A ground-state bootstrap for a spin-½ chain with XIZ, ZIX, XZ, ZX and YY terms

Each site n ∈ ℤ has a spin ½, with Pauli matrices Xₙ, Yₙ, Zₙ, and

H = Σₙ [XₙZₙ₊₂ + ZₙXₙ₊₂ − 0.25 (XₙZₙ₊₁ + ZₙXₙ₊₁) + 0.5 YₙYₙ₊₁].

Without a trial state, bound ⟨XₙZₙ₊₂⟩ and the energy per site, e, in every translation-invariant ground state.

Bounds are rounded outwards (lower ones down, upper ones up). Widths and percentages come from the printed bounds.

A ground state is stationary and no local operator A can lower its energy, so ⟨[H, A]⟩ = 0 and ⟨A†[H, A]⟩ ≥ 0. Here

[H, Xₙ] = 2i(−0.25Xₙ₋₁Yₙ − 0.5Yₙ₋₁Zₙ − 0.25YₙXₙ₊₁ − 0.5ZₙYₙ₊₁ + Xₙ₋₂Yₙ + YₙXₙ₊₂),
[H, Yₙ] = 2i(0.25Xₙ₋₁Xₙ − 0.25Zₙ₋₁Zₙ + 0.25XₙXₙ₊₁ − 0.25ZₙZₙ₊₁ − Xₙ₋₂Xₙ + Zₙ₋₂Zₙ − XₙXₙ₊₂ + ZₙZₙ₊₂),
[H, Zₙ] = 2i(0.5Yₙ₋₁Xₙ + 0.25Zₙ₋₁Yₙ + 0.5XₙYₙ₊₁ + 0.25YₙZₙ₊₁ − Zₙ₋₂Yₙ − YₙZₙ₊₂).

A semidefinite program over locally translation-invariant density matrices on four spins gives only ⟨XₙZₙ₊₂⟩ ≤ 1. Each line adds one equation, or the real part of one inequality, rescaled and with its strings translated to the origin. It was picked for its gain and brevity, from up to 12 violated ones tried at that step. Its value at the previous optimum and the program's new bound follow. Any last steps that gained almost nothing are left out.
- A = Y₁Y₂: ⟨X₁Z₂ + Z₁X₂ − 8X₁Z₃ − 8Z₁X₃⟩ ≥ 0 (was −8.00), and still ⟨XₙZₙ₊₂⟩ ≤ 1.
- A = X₁X₂ + Z₁Z₂: ⟨X₁Z₂ − 4Y₁Y₂ + Z₁X₂ − 8X₁Z₃ + 4Y₁Y₃ − 8Z₁X₃⟩ ≥ 0 (was −4.00), and now ⟨XₙZₙ₊₂⟩ ≤ 0.693.

Starting afresh from e ≤ 2.099:
- A = X₁ + 2iZ₁Y₂: ⟨9X₁Z₂ − 20Y₁Y₂ + 13Z₁X₂ − 52X₁Z₃ − 8Y₁Y₃ − 52Z₁X₃⟩ ≥ 8 (was −114.76), and now e ≤ 0.008.
- A = 2X₁X₂ + X₁Z₂ + 2Z₁Z₂: ⟨2X₁X₂ − 5X₁Z₂ + 18Y₁Y₂ − 4Z₁X₂ + 2Z₁Z₂ − 16X₁X₃ + 36X₁Z₃ − 16Y₁Y₃ + 36Z₁X₃ − 16Z₁Z₃⟩ ≤ 0 (was 38.70), and now e ≤ 0.003.
- A = 2X₁X₂ − X₁Z₂ + 2Z₁Z₂: ⟨2X₁X₂ + 5X₁Z₂ − 18Y₁Y₂ + 4Z₁X₂ + 2Z₁Z₂ − 16X₁X₃ − 36X₁Z₃ + 16Y₁Y₃ − 36Z₁X₃ − 16Z₁Z₃⟩ ≥ 0 (was −25.41), and now e ≤ −0.033.
No short condition was found that clearly improves ⟨XₙZₙ₊₂⟩ ≥ −1.

The state may be averaged over complex conjugation and over the Pauli strings that commute with H, which settles many equations. With the remaining ones that fit the window (for single strings A within it), and the inequalities of all A on k adjacent spins, the bounds are as follows. Widths are those of e, relative to the estimate |e| ≈ 1.44927 from the trial state below.

spins | k | equations | ⟨XₙZₙ₊₂⟩ | e | width / |e| | time
3 | 1 | 1 | −1 to 1 | −2.085 to 0.001 | 144% | 0.06 s
4 | 2 | 1 | −1 to 0.690 | −2.085 to −0.168 | 132% | 0.09 s
5 | 3 | 14 | −0.698 to −0.196 | −1.546 to −0.693 | 59% | 0.4 s
6 | 3 | 42 | −0.680 to −0.212 | −1.5251 to −0.710 | 56% | 7 s

A matrix-product state of bond dimension 32 has ⟨XₙZₙ₊₂⟩ = −0.6086 and proves e ≤ −1.44927. On six spins:

conditions | ⟨XₙZₙ₊₂⟩
equations only | −0.688 to 0.692
equations, k = 1 | −0.688 to 0.635
equations, k = 2 | −0.688 to 0.520
equations, k = 3 | −0.680 to −0.212
e ≤ −1.44927 only | −0.706 to −0.565
equations, k = 3, e ≤ −1.44927 | −0.674 to −0.581

The interval from commutators, of width 0.468, is 3.3 times wider than the one from the trial energy, of width 0.141. On six spins positivity alone gives e ≥ −1.5270, and commutators raise that to −1.5251, closing about 2% of its gap to −1.44927. Without a trial state, the best bounds are −0.680 ≤ ⟨XₙZₙ₊₂⟩ ≤ −0.212 and −1.5251 ≤ e ≤ −0.710. They come from the first table's row for six spins. The programs' certificates are not printed.